Band minimum with Rashba spin–orbit coupling, in a hexagonal lattice with plane group p6

A spin-½ particle in the infinite plane has H = p² + 0.8 p₁σy − 0.8 p₂σx + V, where p₁ and p₂ are the components of −i∇ along ∇x and across it (on the side of ∇y), and

V = 0.6 C₁ + 0.5 C₂ + 0.3 C₃
C₁ = cos x + cos y + cos(x − y)
C₂ = cos(2x − y) + cos(x − 2y) + cos(x + y)
C₃ = cos(3x − 2y) + cos(2x + y) + cos(x − 3y)

The coordinates are the phases bᵢ·r of the cell's reciprocal basis, so ∇² = ∂x² + ∂x∂y + ∂y², with energies in units of ħ²b₁²/2m. Reciprocal vectors G = (h, j) have integer entries, and |G|² = h² + hj + j². Bound its least energy E₁ over all Bloch vectors.

Bounds are rounded outwards (lower ones down, upper ones up), and squared distances are rounded up. Percentages come from the printed numbers.

Term by term V ≥ −(0.6×3 + 0.5×3 + 0.3×3) = −4.2, and subdividing the cell proves V ≥ v = −1.41. First bound E₀, the least energy of p² + V, whose eigenfunction is positive and so fully symmetric.

function | t = p² | mean square
f₁ = 1 | 0 | 1
f₂ = cos x + cos y + cos(x − y) | 1 | 3/2
f₃ = cos(2x − y) + cos(x − 2y) + cos(x + y) | 3 | 3/2
f₄ = cos 2x + cos 2y + cos(2x − 2y) | 4 | 3/2
f₅ = cos(3x − y) + cos(2x − 3y) + cos(x + 2y) | 7 | 3/2
f₆ = cos(3x − 2y) + cos(2x + y) + cos(x − 3y) | 7 | 3/2
f₇ = cos 3x + cos 3y + cos(3x − 3y) | 9 | 3/2
f₈ = cos(4x − 2y) + cos(2x − 4y) + cos(2x + 2y) | 12 | 3/2
f₉ = cos(4x − 3y) + cos(3x + y) + cos(x − 4y) | 13 | 3/2

C₁f₁ = f₂
C₂f₁ = f₃
C₃f₁ = f₆
Vf₁ = 0.6 f₂ + 0.5 f₃ + 0.3 f₆
C₁f₂ = (3/2) f₁ + f₂ + f₃ + (1/2) f₄
C₂f₂ = f₂ + f₄ + (1/2) f₅ + (1/2) f₆
C₃f₂ = (1/2) f₃ + (1/2) f₄ + (1/2) f₅ + (1/2) f₇ + (1/2) f₈ + (1/2) f₉
Vf₂ = 0.9 f₁ + 1.1 f₂ + 0.75 f₃ + 0.95 f₄ + 0.4 f₅ + 0.25 f₆ + 0.15 f₇ + 0.15 f₈ + 0.15 f₉

Orthogonal to f₁ and f₂, p² + V ≥ t + v ≥ 3 − 1.41 = 1.59. So E = −0.346 is a lower bound if the Schur complement of p² + V − E on f₁ and f₂ is nonnegative. Each other function lowers that by at most the product of its couplings over t + v − E, which leaves [[a, b], [b, c]], with
a = 0.346 − 0.375/1.936 − 0.135/5.936 ≥ 0.1295
c = 3.669 − 0.84375/1.936 − 1.35375/2.936 − 0.33375/5.936 − 0.03375/7.936 − 0.03375/10.936 − 0.03375/11.936 ≥ 2.7057
|b| = |0.9 − 0.5625/1.936 − 0.1125/5.936| ≤ 0.5906
As a > 0 and ac ≥ b², E₀ ≥ −0.346. From above, f₁ + u f₂ has energy (1.8 u + 3.15 u²)/(1 + 1.5 u²), and u = −0.26 gives E₀ ≤ −0.231. More functions give −0.3111 ≤ E₀ ≤ −0.3110.

Without V the least energy is min [p² − 0.8 |p|] = −0.16, so E₁ ≥ −1.570. Multiplying the minimizing spinor plane wave by that eigenfunction gives E₁ ≤ E₀ − 0.16 ≤ −0.471. Completing squares, H = (p₁ + 0.4σy)² + (p₂ − 0.4σx)² − 0.32 + V. A gauge field, even a matrix one, can't bring the kinetic energy below that of the spinor's modulus, so this diamagnetic inequality gives E₁ ≥ E₀ − 0.32 ≥ −0.632. Or give a share s of p² to the spin terms and the rest to V, and add the two parts' least energies. These rows include the best of s = 0.1, 0.2, …, 0.9:

s | spin part ≥ | lattice part ≥ | E₁ ≥
0.4 | −0.400 | −0.404 | −0.804
0.6 | −0.267 | −0.493 | −0.760
0.8 | −0.200 | −0.679 | −0.879

V's symmetries, with the spin turned to match, and time reversal leave 1/6 of the zone, a triangle with corners Γ = (0, 0), K′ = (2/3, −1/3) and K = (1/3, 1/3). Keep 218 spinor waves, and use H ≥ p² − 0.8 |p| − 1.41 on the rest, with |p| ≥ |G| − max |k|, in a Schur complement at energy 0.4, to get a lower matrix. Cut the domain into cells, and let μ be the lower matrix's least eigenvalue at k, which is at most the lowest band there. For any point c, μ − |k − c|² is concave in k, so its least value at the corners bounds the whole cell. With rounded entries, eight triangles give E₁ ≥ −0.546:

corners | μ there | c | squared distance to c | least difference
Γ, (1/3, −1/6), (1/6, 1/6) | −0.379, −0.500, −0.500 | (0.25, 0) | 0.063, 0.021, 0.021 | −0.521
(1/6, 1/6), (1/3, −1/6), (1/3, 1/12) | −0.500, −0.500, −0.512 | (0.3, 0) | 0.024, 0.024, 0.011 | −0.524
(1/6, 1/6), (1/3, 1/12), K | −0.500, −0.512, −0.537 | (0.3, 0.28) | 0.046, 0.034, 0.006 | −0.546
(1/3, −1/6), (1/2, −1/4), (1/2, 0) | −0.500, −0.528, −0.501 | (0.5, −0.18) | 0.026, 0.005, 0.033 | −0.534
(1/3, −1/6), (1/2, 0), (1/3, 1/12) | −0.500, −0.501, −0.512 | (0.37, −0.04) | 0.023, 0.024, 0.013 | −0.525
(1/3, 1/12), (5/12, 1/6), K | −0.512, −0.527, −0.537 | (0.33, 0.26) | 0.031, 0.009, 0.006 | −0.543
(1/3, 1/12), (1/2, 0), (5/12, 1/6) | −0.512, −0.501, −0.527 | (0.41, 0.16) | 0.018, 0.020, 0.001 | −0.530
(1/2, −1/4), K′, (1/2, 0) | −0.528, −0.537, −0.501 | (0.62, −0.24) | 0.016, 0.007, 0.044 | −0.545

Ritz's value at K′ gives E₁ ≤ −0.536399. The slack is the distance to the best upper bound, as a share of E₀ − E₁ ≈ 0.225. Now bisect the worst cell repeatedly, each half keeping its parent's bound if that is better. Here the corner values and distances aren't rounded.

method | E₁ ≥ | slack | time
diamagnetic | −0.632 | 42% | –
sharing, s = 0.6 | −0.760 | 99% | –
one triangle | −0.620 | 37% | 66 ms
eight triangles | −0.5433 | 3.1% | 0.7 s
30 triangles | −0.536434 | 0.016% | 2.6 s

So −0.536434 ≤ E₁ ≤ −0.536399. At Γ the band is at least −0.379, so the minimum isn't there. The spin terms gain between 1.40 and 1.41 times what they do without V. At other couplings:

spin–orbit terms times | E₀ − E₁ | without V | a near-best k
0.5 | [0.047, 0.048] | 0.040 | (0.12, 0.12)
1 | [0.225, 0.226] | 0.160 | (0.67, −0.33)
1.5 | [0.467, 0.468] | 0.360 | (0.67, −0.33)